Zero-point isotope shift between ³⁹K¹⁶O and ⁴¹K¹⁶O

The ²Π state of ³⁹K¹⁶O, not rotating and with electron spin ignored, is modelled in cm⁻¹ on the whole line by

H = −2.14069 d²/dx² + V, V = 17720y² − 800y³ + 1100y⁴ − 400y⁵, y = 1 − e⁻ˣ < 1.

Here x = 1.2(r − 2.365) for a bond length r in Å, and the reduced mass 11.3398 u gives the kinetic coefficient K = 2.14069. V was fitted to CCSD(T)/def2-TZVPP energies from 2.05 to 2.87 Å (rms error 3 cm⁻¹ about its unrounded minimum) and made to keep a single well outside that range; the rounded numbers define H.

For ⁴¹K¹⁶O (reduced mass 11.5031 u) V is the same and K = 2.1103. With E(K) the lowest eigenvalue, bound Δ = E(2.14069) − E(2.1103), and the rms spread of r in ³⁹K¹⁶O. All claims are about this model, not about experiment.

Bounds, including derived ones and any figure marked "at least", are rounded outwards (lower ones down, upper ones up). Percentages of Δ come from the printed bounds, and ⟨V⟩ is the printed upper bound less the kinetic energy.

Sturm's theorem gives V ≥ 17545y² − 0.01, a Morse curve, so at each K used below

E(K) ≥ √(17545K) − K/4 − 0.01.

This is 193.25 for ³⁹K¹⁶O and 191.88 for ⁴¹K¹⁶O. The state exp(−px − be⁻ˣ) has kinetic energy Kp/2. For ³⁹K¹⁶O, p = 90.47 and b = 91 give 96.83411 and ⟨V⟩ ≈ 97.46769, so E ≤ 194.30180, with energy variance 0.9091. For ⁴¹K¹⁶O, p = 91.17 and b = 91.7 give 96.19803 and ⟨V⟩ ≈ 96.72286, so E ≤ 192.92089, with energy variance 0.8149. From V ≥ 17500y², the next levels are at least 575.8 and 571.7. Temple's inequality subtracts 0.9091/381.50 and 0.8149/378.78, leaving the lower bounds 194.29941 and 192.91873.

Subtracting gives 0.3 ≤ Δ ≤ 2.5 with the Morse bound. But H is linear in K, so E(K) is concave, and the slope Δ/0.03039 lies between those of chords reaching a distance h further out on either side, to fictitious masses. Errors in E are then multiplied by 0.03039/h, while curvature costs more as h grows. With h = 0.3, the Morse formula gives E(2.44069) ≥ 206.31 and E(1.8103) ≥ 177.75, so

(206.31 − 194.3018)/0.3 ≤ Δ/0.03039 ≤ (192.92089 − 177.75)/0.3, or 1.21 ≤ Δ ≤ 1.54.

The table repeats this with three grades of bound on E, each also calculated at the fictitious masses. The last multiplies the trial state by a sextic in y (5 ms per mass), which gives [194.3010421, 194.3010422] and [192.9202056, 192.9202057] for the two real ones.

Δ from | Morse | Temple | Temple, 7 functions
subtraction | [0.3, 2.5] | [1.3785, 1.3831] | [1.3808364, 1.3808366]
h = 1 | [1.20, 1.64] | [1.24, 1.61] | [1.24, 1.61]
h = 0.3 | [1.21, 1.54] | [1.33, 1.44] | [1.33, 1.44]
h = 0.08 | [0.95, 1.79] | [1.362, 1.401] | [1.363, 1.400]
h = 0.02 | [−0.3, 3.0] | [1.369, 1.393] | [1.372, 1.390]
h = 0.004 | [−7, 10] | [1.358, 1.403] | [1.375, 1.387]

With the Morse bound, chords at h = 0.3 narrow the width from 159% of Δ to 24%. With Temple's, subtraction (0.33% of Δ) beats the best chords (1.7%, at h = 0.02). With 7 functions, subtraction (1.4×10⁻⁵% of Δ) beats the best chords (0.87%, at h = 0.004). The table's best ends give 1.3808364 ≤ Δ ≤ 1.3808366 cm⁻¹. The harmonic rule √17720·(√2.14069 − √2.1103) = 1.38741 is too high by at least 0.0065; less the Morse term 0.03039/4 it is 1.37981, too low by at least 0.0010.

The slope dE/dK is ⟨−d²/dx²⟩. Chords to K = 2.14069 ± 0.002, with 11 functions, put it between 45.2639 and 45.2853, so Heisenberg's inequality gives Var x ≥ 1/(4·45.2853). In the other direction, the sum rule Σₙ(Eₙ − E₀)|x₀ₙ|² = 2.14069 gives Var x ≤ 2.14069/(E₁ − E₀). From V ≥ 17500y², E₂ ≥ 954, and Lehmann's method with 10 functions proves E₁ − E₀ ≥ 385.333. Dividing by the scale 1.2 Å⁻¹, the rms spread of r in ³⁹K¹⁶O lies in [6.191, 6.212] pm. A grid solution has 6.202 pm, with 0.61% of the sum rule beyond n = 1 (both uncertified). The harmonic value 6.1777 pm is too low by at least 0.013 pm.

Gaps and ratios use the printed bounds unless stated. Intermediate decimals and uncertified values are each rounded from full precision.